The minimal polynomial of an Ising model with transverse fields on some sites on an open chain of three sites

Each site has a spin ½ with Pauli matrices X, Y, Z, and a string is a product of these. Without writing a matrix, find the lowest eigenvalue E₀ of
  (a) H = Z₁Z₂ + 3Z₂Z₃ − 4X₁ − X₂
  (b) H = Z₁Z₂ + Z₂Z₃ − 2X₂ − X₃
  (c) H = 2Z₁Z₂ + 2Z₂Z₃ − 3X₃
  (d) H = −4Z₁Z₂ − 4Z₂Z₃ − X₂

(a) In H², only commuting pairs leave cross terms:
  2(Z₁Z₂)(3Z₂Z₃) = 6Z₁Z₃
  2(3Z₂Z₃)(−4X₁) = −24X₁Z₂Z₃
  2(−4X₁)(−X₂) = 8X₁X₂
Multiplying on,
  H² = 27 + 6Z₁Z₃ − 24X₁Z₂Z₃ + 8X₁X₂
  H³ = 45Z₁Z₂ + 183Z₂Z₃ − 188X₁ − 59X₂ − 6Z₁X₂Z₃ − 8Y₁Y₂
  H⁴ = 1405 + 324Z₁Z₃ − 1296X₁Z₂Z₃ + 432X₁X₂

Try H⁴ = a + bH + cH² + dH³. Four of the coefficients require
  Z₁Z₃: 6c = 324
  Z₁X₂Z₃: −6d = 0
  constant: a + 27c = 1405
  Z₁Z₂: b + 45d = 0
The only solution is a = −53, b = 0, c = 54, d = 0, and it fits every string. No lower degree works, so the eigenvalues are exactly the roots of x⁴ − 54x² + 53 = (x − 1)(x + 1)(x² − 53). The lowest root is −√53 ≈ −7.2801.

Dividing out that root leaves q(x) = x³ − √53 x² − x + √53, with q(E₀) = −104√53, and the projector on the lowest level is
  q(H)/q(E₀) = (1/4)[1 − (22√53/689)Z₁Z₂ − (90√53/689)Z₂Z₃ + (92√53/689)X₁ + (29√53/689)X₂ + (3/13)Z₁Z₃ − (12/13)X₁Z₂Z₃ + (4/13)X₁X₂ + (3√53/689)Z₁X₂Z₃ + (4√53/689)Y₁Y₂].
Its trace is 8·(1/4) = 2, the number of ground states, and each coefficient in the bracket is that string's mean over them. As a check, ⟨H⟩ = −22√53/689 + 3·(−90√53/689) − 4·(92√53/689) − 29√53/689 = −√53.

(b) The cross terms are
  2(Z₁Z₂)(Z₂Z₃) = 2Z₁Z₃
  2(Z₁Z₂)(−X₃) = −2Z₁Z₂X₃
  2(−2X₂)(−X₃) = 4X₂X₃
Multiplying on,
  H² = 7 + 2Z₁Z₃ − 2Z₁Z₂X₃ + 4X₂X₃
  H³ = 11Z₁Z₂ + 9Z₂Z₃ − 18X₂ − 17X₃ − 4Z₁X₂Z₃ − 4Y₂Y₃
  H⁴ = 73 + 28Z₁Z₃ − 28Z₁Z₂X₃ + 56X₂X₃

Try H⁴ = a + bH + cH² + dH³. Four of the coefficients require
  Z₁Z₃: 2c = 28
  Z₁X₂Z₃: −4d = 0
  constant: a + 7c = 73
  Z₁Z₂: b + 11d = 0
The only solution is a = −25, b = 0, c = 14, d = 0, which fits every string and gives x⁴ − 14x² + 25 = (x² − 2x − 5)(x² + 2x − 5). The factor x² + 2x − 5 first vanishes at −1 − √6 ≈ −3.45 and x² − 2x − 5 first vanishes at 1 − √6 ≈ −1.45. The lowest root is −1 − √6 ≈ −3.4495.

Now q(x) = x³ + (−1 − √6)x² + (−7 + 2√6)x − 5 + 5√6, with q(E₀) = −48 − 8√6, and
  q(H)/q(E₀) = (1/4)[1 + (−1/5 − 2√6/15)Z₁Z₂ − (√6/6)Z₂Z₃ + (√6/3)X₂ + (4/5 + √6/30)X₃ + (√6/6)Z₁Z₃ − (√6/6)Z₁Z₂X₃ + (√6/3)X₂X₃ + (2/5 − √6/15)Z₁X₂Z₃ + (2/5 − √6/15)Y₂Y₃].
Its trace is 8·(1/4) = 2. As a check, ⟨H⟩ = −1/5 − 2√6/15 − √6/6 − 2·(√6/3) − 4/5 − √6/30 = −1 − √6.

(c) The cross terms are
  2(2Z₁Z₂)(2Z₂Z₃) = 8Z₁Z₃
  2(2Z₁Z₂)(−3X₃) = −12Z₁Z₂X₃
Multiplying on,
  H² = 17 + 8Z₁Z₃ − 12Z₁Z₂X₃
  H³ = 86Z₁Z₂ + 50Z₂Z₃ − 75X₃
  H⁴ = 497 + 272Z₁Z₃ − 408Z₁Z₂X₃

Try H⁴ = a + bH + cH² + dH³. Four of the coefficients require
  Z₁Z₃: 8c = 272
  constant: a + 17c = 497
  Z₁Z₂: 2b + 86d = 0
  Z₂Z₃: 2b + 50d = 0
The only solution is a = −81, b = 0, c = 34, d = 0, which fits every string and gives x⁴ − 34x² + 81 = (x² − 4x − 9)(x² + 4x − 9). The factor x² + 4x − 9 first vanishes at −2 − √13 ≈ −5.61 and x² − 4x − 9 first vanishes at 2 − √13 ≈ −1.61. The lowest root is −2 − √13 ≈ −5.6056.

Now q(x) = x³ + (−2 − √13)x² + (−17 + 4√13)x − 18 + 9√13, with q(E₀) = −208 − 32√13, and
  q(H)/q(E₀) = (1/4)[1 − Z₁Z₂ − (2√13/13)Z₂Z₃ + (3√13/13)X₃ + (2√13/13)Z₁Z₃ − (3√13/13)Z₁Z₂X₃].
Its trace is 8·(1/4) = 2. As a check, ⟨H⟩ = 2·(−1) + 2·(−2√13/13) − 3·(3√13/13) = −2 − √13.

(d) The cross terms are
  2(−4Z₁Z₂)(−4Z₂Z₃) = 32Z₁Z₃
Multiplying on,
  H² = 33 + 32Z₁Z₃
  H³ = −260Z₁Z₂ − 260Z₂Z₃ − 33X₂ − 32Z₁X₂Z₃
  H⁴ = 2113 + 2112Z₁Z₃

Try H⁴ = a + bH + cH² + dH³. Four of the coefficients require
  Z₁Z₃: 32c = 2112
  Z₁X₂Z₃: −32d = 0
  constant: a + 33c = 2113
  Z₁Z₂: −4b − 260d = 0
The only solution is a = −65, b = 0, c = 66, d = 0, which fits every string and gives x⁴ − 66x² + 65 = (x − 1)(x + 1)(x² − 65). The lowest root is −√65 ≈ −8.0623.

Now q(x) = x³ − √65 x² − x + √65, with q(E₀) = −128√65, and
  q(H)/q(E₀) = (1/4)[1 + (8√65/65)Z₁Z₂ + (8√65/65)Z₂Z₃ + (√65/65)X₂ + Z₁Z₃ + (√65/65)Z₁X₂Z₃].
Its trace is 8·(1/4) = 2. As a check, ⟨H⟩ = −4·(8√65/65) − 4·(8√65/65) − √65/65 = −√65.